Lowest level of a quantum-well structure with 350 meV barriers

In this cross-section the outer rectangles reach to infinity. The inner columns are 4, 3 and 6 nm wide, and the inner rows, from the top, 4, 6 and 8 nm high.

  1   [2]  [3]   4    5
  6   [7]  [8]  [9] [10]
 11  [12]  13  [14]  15
[16] [17] [18] [19]  20
 21   22   23   24   25

Brackets mark the well material, with V = 0 and effective mass m = 0.067. Elsewhere V = 350 meV and m = 0.1. Bound the lowest level E of −∇·c∇ + V in the plane, where c = (38.1/m) meV·nm², and its binding energy below the continuum of the quantum wells. Then bound the probabilities of some well-occupied rectangles.

Bounds, including those on the binding energy and probabilities, are rounded outwards (lower ones down, upper ones up). Gaps, binding energies and the probabilities' ranges come from the printed bounds.

In meV and nm, c = 568.7 in the well and 381.0 outside. Motion along any one column or row costs at least that line's one-dimensional lowest level ε.

line | well widths | ε ≥
column 1, 6, 11, 16, 21 | 8 nm | 45.3
column 2, 7, 12, 17, 22 | unbounded | 0
column 3, 8, 13, 18, 23 | unbounded and 8 nm | 0
column 4, 9, 14, 19, 24 | 18 nm | 12.5
column 5, 10, 15, 20, 25 | 4 nm | 110
row 1, 2, 3, 4, 5 | 7 nm | 54.7
row 6, 7, 8, 9, 10 | unbounded | 0
row 11, 12, 13, 14, 15 | 4 nm and 6 nm | 67
row 16, 17, 18, 19, 20 | unbounded | 0
row 21, 22, 23, 24, 25 | no well | 350

The outermost lines put the continuum's edge between 45.3919 and 45.3920. With ε as the potential along the other axis, and the smaller c throughout, the adiabatic bound is E ≥ 15.5 by columns and 27.1 by rows. Hard walls around an 8 nm strip give E ≤ 568.7×π²/64 ≤ 87.8, too high to show binding.

Hersch's method gives each shared border its own number p, and adds p∫ψ² over that border to the energy on one side and −p∫ψ² on the other, which changes nothing in total. Each rectangle then separates into intervals with these Robin coefficients at their ends (c∂ψ/∂n + pψ = 0), and E is at least the lowest rectangle's level. The table gives each interval's two coefficients and its ground state, with rounded constants and coordinates measured within the rectangle, and adds up the exact levels, each rounded down.

rectangle | x ends: ground state | y ends: ground state | level ≥
1 | (open, −338): exp(0.887x) | (−42, open): exp(−0.110y) | 350 − 299.9 − 4.7 = 45.4
2 | (338, 4): sin(0.287x + 0.45) | (−44, open): exp(−0.0774y) | 46.6 − 3.5 = 43.1
3 | (−4, 240): cos(0.307x + 0.023) | (−76, open): exp(−0.134y) | 53.4 − 10.2 = 43.2
4 | (−240, 4): cosh(0.631(6−x) + 0.017) | (−242, open): exp(−0.635y) | 350 − 151.5 − 153.8 = 44.7
5 | (−4, open): exp(−0.0105x) | (−340, open): exp(−0.892y) | 350 − 0.1 − 303.5 = 46.4
6 | (open, −362): exp(0.950x) | (176, 42): cos(0.323y − 0.96) | 350 − 344.0 + 39.6 = 45.6
7 | (362, 12): sin(0.300x + 0.44) | (−56, 44): cosh(0.115(4−y) + 0.81) | 51.2 − 7.6 = 43.6
8 | (−12, −10): cosh(0.114(3−x) − 0.16) | (168, 76): cos(0.300y − 0.78) | −7.5 + 51.0 = 43.5
9 | (10, 128): cos(0.171x − 0.10) | (−30, 242): sin(0.215(4−y) + 0.47) | 16.5 + 26.4 = 42.9
10 | (−128, open): exp(−0.225x) | (84, 340): sin(0.356(4−y) + 0.54) | −28.9 + 72.2 = 43.3
11 | (open, −140): exp(0.367x) | (−310, −176): cosh(0.814(6−y) − 0.64) | 350 − 51.5 − 252.5 = 46.0
12 | (140, 218): cos(0.357x − 0.60) | (−122, 56): cosh(0.226(6−y) + 0.47) | 72.2 − 29.1 = 43.1
13 | (−218, −204): cosh(0.706(3−x) − 0.99) | (−206, −168): cosh(0.553(6−y) − 1.1) | 350 − 190.1 − 116.7 = 43.2
14 | (204, 326): sin(0.318(6−x) + 0.51) | (−78, 30): cosh(0.159(6−y) + 0.34) | 57.5 − 14.5 = 43.0
15 | (−326, open): exp(−0.856x) | (−44, −84): cosh(0.269y − 0.46) | 350 − 279.0 − 27.6 = 43.4
16 | (open, −26): exp(0.0457x) | (340, 310): sin(0.279y + 0.44) | −1.2 + 44.2 = 43.0
17 | (26, 18): cos(0.137x − 0.32) | (342, 122): sin(0.240y + 0.38) | 10.6 + 32.7 = 43.3
18 | (−18, 32): cos(0.0792x + 0.38) | (350, 206): sin(0.264y + 0.40) | 3.5 + 39.4 = 42.9
19 | (−32, 350): sin(0.163(6−x) + 0.26) | (342, 78): sin(0.222y + 0.35) | 15.1 + 27.9 = 43.0
20 | (−350, open): exp(−0.919x) | (246, 44): sin(0.217y + 0.32) | 350 − 321.6 + 17.9 = 46.3
21 | (open, −12): exp(0.0315x) | (open, −340): exp(0.892y) | 350 − 0.4 − 303.5 = 46.1
22 | (12, −4): cos(0.0692x − 0.43) | (open, −342): exp(0.898y) | 350 + 1.8 − 307.0 = 44.8
23 | (4, 46): cos(0.199x − 0.053) | (open, −350): exp(0.919y) | 350 + 15.1 − 321.6 = 43.5
24 | (−46, 236): sin(0.0644(6−x) + 0.10) | (open, −342): exp(0.898y) | 350 + 1.5 − 307.0 = 44.5
25 | (−236, open): exp(−0.619x) | (open, −246): exp(0.646y) | 350 − 146.2 − 158.9 = 44.9

Hence E ≥ 42.9, set by rectangles 9 and 18. Subdividing tightens this. Each row below uses the optimal p on its grid for the lower bound, and Rayleigh–Ritz with piecewise biquadratic functions for the upper one. Those end in exponential tails.

parts per inner side | per open side | numbers p | lower | upper | gap/binding | time
1 | 1 | 40 | 43.23 | 46.94 | 441% | 7 ms
2 | 2 | 180 | 44.16 | 44.88 | 86% | 20 ms
4 | 4 | 760 | 44.43 | 44.59 | 19% | 0.1 s
8 | 8 | 3120 | 44.518 | 44.553 | 4.2% | 0.6 s
16 | 17 | 13284 | 44.5418 | 44.5503 | 1.0% | 5.6 s

It binds by 0.8416 to 0.8502 meV (the table divides by the first), where the adiabatic bound allows 18.3 and the certificate 2.5.

Add a potential ±v where the ground state has probability P. As a trial state it gives E(±v) ≤ E ± vP, so with E ≤ 44.5503, Hersch's lower bounds on E(+v) and E(−v) confine P.

place | v | E(+v) ≥ | E(−v) ≥ | proved range of P | best trial state
16 | 1 | 45.0076 | 43.9525 | 45.7% to 59.8% | 53.0%
17 | 2 | 44.8348 | 44.1611 | 14.2% to 19.5% | 16.8%
18 | 2 | 44.7168 | 44.2984 | 8.3% to 12.6% | 10.3%
19 | 2 | 44.6997 | 44.3085 | 7.4% to 12.1% | 9.6%
the barrier | 5 | 44.7025 | 44.3313 | 3.0% to 4.4% | 3.7%